The vorticity at which a superconducting ring nucleates in a non-uniform field

The linearized Ginzburg–Landau operator H = (−i∇ − A)² acts on the continuum ring 1/3 < r < 1, with ψ = 0 at r = 1/3 and ∂ψ/∂r = −½ψ at r = 1. The field is B = 4r², in the hole too, plus a line of 0.5 flux quanta at the centre, so A_φ = 0.5/r + r³. Which angular factor e^(imφ) has the lowest level E, and what is E?

Bounds are rounded outwards (lower ones down, upper ones up). Gaps come from the printed numbers.

The enclosed flux is Φ = 0.5 + r⁴ quanta, and sector m has the potential (m − Φ)²/r². Since 83/162 ≤ Φ ≤ 1.5, any m < 0 or m > 2 has a higher potential everywhere than the nearer of those two, and can't be lowest. Put r = 1/3 + (2/3)x and call the radial function f(x). For f > 0 obeying the boundary conditions, a sector's lowest level lies within the range of Hf/f (Barta). When its numerator and denominator are expanded in x^j(1 − x)^(n − j), with n the larger degree, Hf/f is a weighted mean of the ratios of their coefficients. Numerical solutions suggest separating the sectors at 6.1.

m = 1: Hf = [−(6561 + 26244x + 26244x²)f″ − (13122 + 26244x)f′ + (6241 − 2528x − 7328x² − 8576x³ − 704x⁴ + 7168x⁵ + 7168x⁶ + 4096x⁷ + 1024x⁸)f]/(2916 + 11664x + 11664x²), with f′(1) = −(1/3)f(1).
  f = x(8 − 8x + 9x² − 13x³ + 11x⁴ − 5x⁵ + x⁶), f′ = 8 − 16x + 27x² − 52x³ + 55x⁴ − 30x⁵ + 7x⁶,
  Hf/f = (115538 + 21702x + 1224993x² − 166357x³ − 3063863x⁴ + 3551861x⁵ − 1242531x⁶ − 11136x⁷ − 25440x⁸ + 9280x⁹ − 1728x¹⁰ + 3072x¹¹ − 2048x¹² − 1024x¹³ + 1024x¹⁴)/(23328 + 69984x + 26244x² − 26244x³ − 14580x⁴ − 37908x⁵ + 72900x⁶ − 46656x⁷ + 11664x⁸).
The ratios are 115538/23328 ≈ 4.95, 1639234/396576 ≈ 4.13, 12021077/3058884 ≈ 3.93, 58282147/14238828 ≈ 4.09, 197816058/44795592 ≈ 4.42, 480086062/100887768 ≈ 4.76, 846664101/167859540 ≈ 5.04, 1099315746/209701224 ≈ 5.24, 1059288678/197751456 ≈ 5.36, 758057130/140154624 ≈ 5.41, 399063591/73526940 ≈ 5.43, 150613587/27699084 ≈ 5.44, 38583054/7085880 ≈ 5.45, 5970510/1102248 ≈ 5.42, 413343/78732 ≈ 5.25, all below 6.1.

m = 0: Hf = [−(6561 + 26244x + 26244x²)f″ − (13122 + 26244x)f′ + (6889 + 2656x + 8224x² + 12160x³ + 9664x⁴ + 7168x⁵ + 7168x⁶ + 4096x⁷ + 1024x⁸)f]/(2916 + 11664x + 11664x²).
  f = x(17 − 17x + 17x² − 27x³ + 27x⁴ − 14x⁵ + 3x⁶), f′ = 17 − 34x + 51x² − 108x³ + 135x⁴ − 84x⁵ + 21x⁶,
  Hf/f = (340187 + 492285x + 2573729x² − 1924141x³ − 6204991x⁴ + 9562176x⁵ − 3816369x⁶ + 29856x⁷ − 8544x⁸ − 46592x⁹ + 28992x¹⁰ + 4096x¹¹ − 8192x¹² − 2048x¹³ + 3072x¹⁴)/(49572 + 148716x + 49572x² − 78732x³ − 37908x⁴ − 40824x⁵ + 160380x⁶ − 128304x⁷ + 34992x⁸).
The ratios are 340187/49572 ≈ 6.86, 5254903/842724 ≈ 6.24, 39930451/6493932 ≈ 6.15, 191186905/30160188 ≈ 6.34, 623816269/94522140 ≈ 6.60, 1440943040/211730760 ≈ 6.81, 2414683566/349896672 ≈ 6.90, 2984848002/433743336 ≈ 6.88, 2749031865/405729324 ≈ 6.78, 1892054295/285327684 ≈ 6.63, 966893355/148666428 ≈ 6.50, 358794117/55704348 ≈ 6.44, 91759959/14198004 ≈ 6.46, 14394834/2204496 ≈ 6.53, 1023516/157464 ≈ 6.50, all above 6.1.

m = 2: Hf = [−(6561 + 26244x + 26244x²)f″ − (13122 + 26244x)f′ + (58081 − 7712x − 22880x² − 29312x³ − 11072x⁴ + 7168x⁵ + 7168x⁶ + 4096x⁷ + 1024x⁸)f]/(2916 + 11664x + 11664x²).
  f = x(7 − 7x + 13x² − 21x³ + 15x⁴ − 4x⁵), f′ = 7 − 14x + 39x² − 84x³ + 75x⁴ − 24x⁵,
  Hf/f = (262225 − 631137x + 3325765x² − 617027x³ − 5513885x⁴ + 3658236x⁵ + 159264x⁶ − 43968x⁷ − 127680x⁸ + 47360x⁹ + 6144x¹⁰ + 11264x¹¹ − 1024x¹² − 4096x¹³)/(20412 + 61236x + 37908x² + 8748x³ − 49572x⁴ − 81648x⁵ + 128304x⁶ − 46656x⁷).
The ratios are 262225/20412 ≈ 12.85, 2777788/326592 ≈ 8.51, 16205671/2364876 ≈ 6.85, 69307696/10305144 ≈ 6.73, 219873655/30189348 ≈ 7.28, 500089041/62702748 ≈ 7.98, 804502098/94775832 ≈ 8.49, 914070420/105360912 ≈ 8.68, 731700459/86083236 ≈ 8.50, 408655530/51082488 ≈ 8.00, 156162735/21435516 ≈ 7.29, 39602196/6036120 ≈ 6.56, 6331365/1023516 ≈ 6.19, 531441/78732 ≈ 6.75, all above 6.1.

So the ground state has m = 1. Polynomials fitted to flatten Hf/f about the numerical energies, checked exactly, for it and for m = 0, which lies about 1.32 higher:
degree | E ≥ | E ≤ | m = 0 level ≥ | ≤ | E's gap/splitting | seconds
3 | 2 | 17 | 4 | 17 | 11 | 0.005
4 | 3.3 | 10.6 | 4.7 | 11.8 | 5.5 | 0.01
6 | 4.82 | 5.79 | 6.15 | 7.10 | 0.73 | 0.01
8 | 5.21 | 5.32 | 6.535 | 6.634 | 0.083 | 0.02
11 | 5.2626 | 5.2656 | 6.5812 | 6.5842 | 0.0023 | 0.03
15 | 5.264053 | 5.264077 | 6.582688 | 6.582711 | 1.8e-5 | 0.04
20 | 5.264064929 | 5.264064976 | 6.582699395 | 6.582699442 | 3.6e-8 | 0.06

The candidate sectors' lowest levels are about 6.583 (m = 0), 5.264 (m = 1) and 7.341 (m = 2).

The lowest sector as B is scaled, with the flux line fixed:
factor | m | lower | upper
0.3 | 1 | 5.3868 | 5.3869
0.55 | 1 | 5.3008 | 5.3009
0.85 | 1 | 5.2595 | 5.2596
1 | 1 | 5.2640 | 5.2641
1.1 | 1 | 5.2763 | 5.2764
So E is lower at factor 0.55 than at 0.3, although the field is stronger.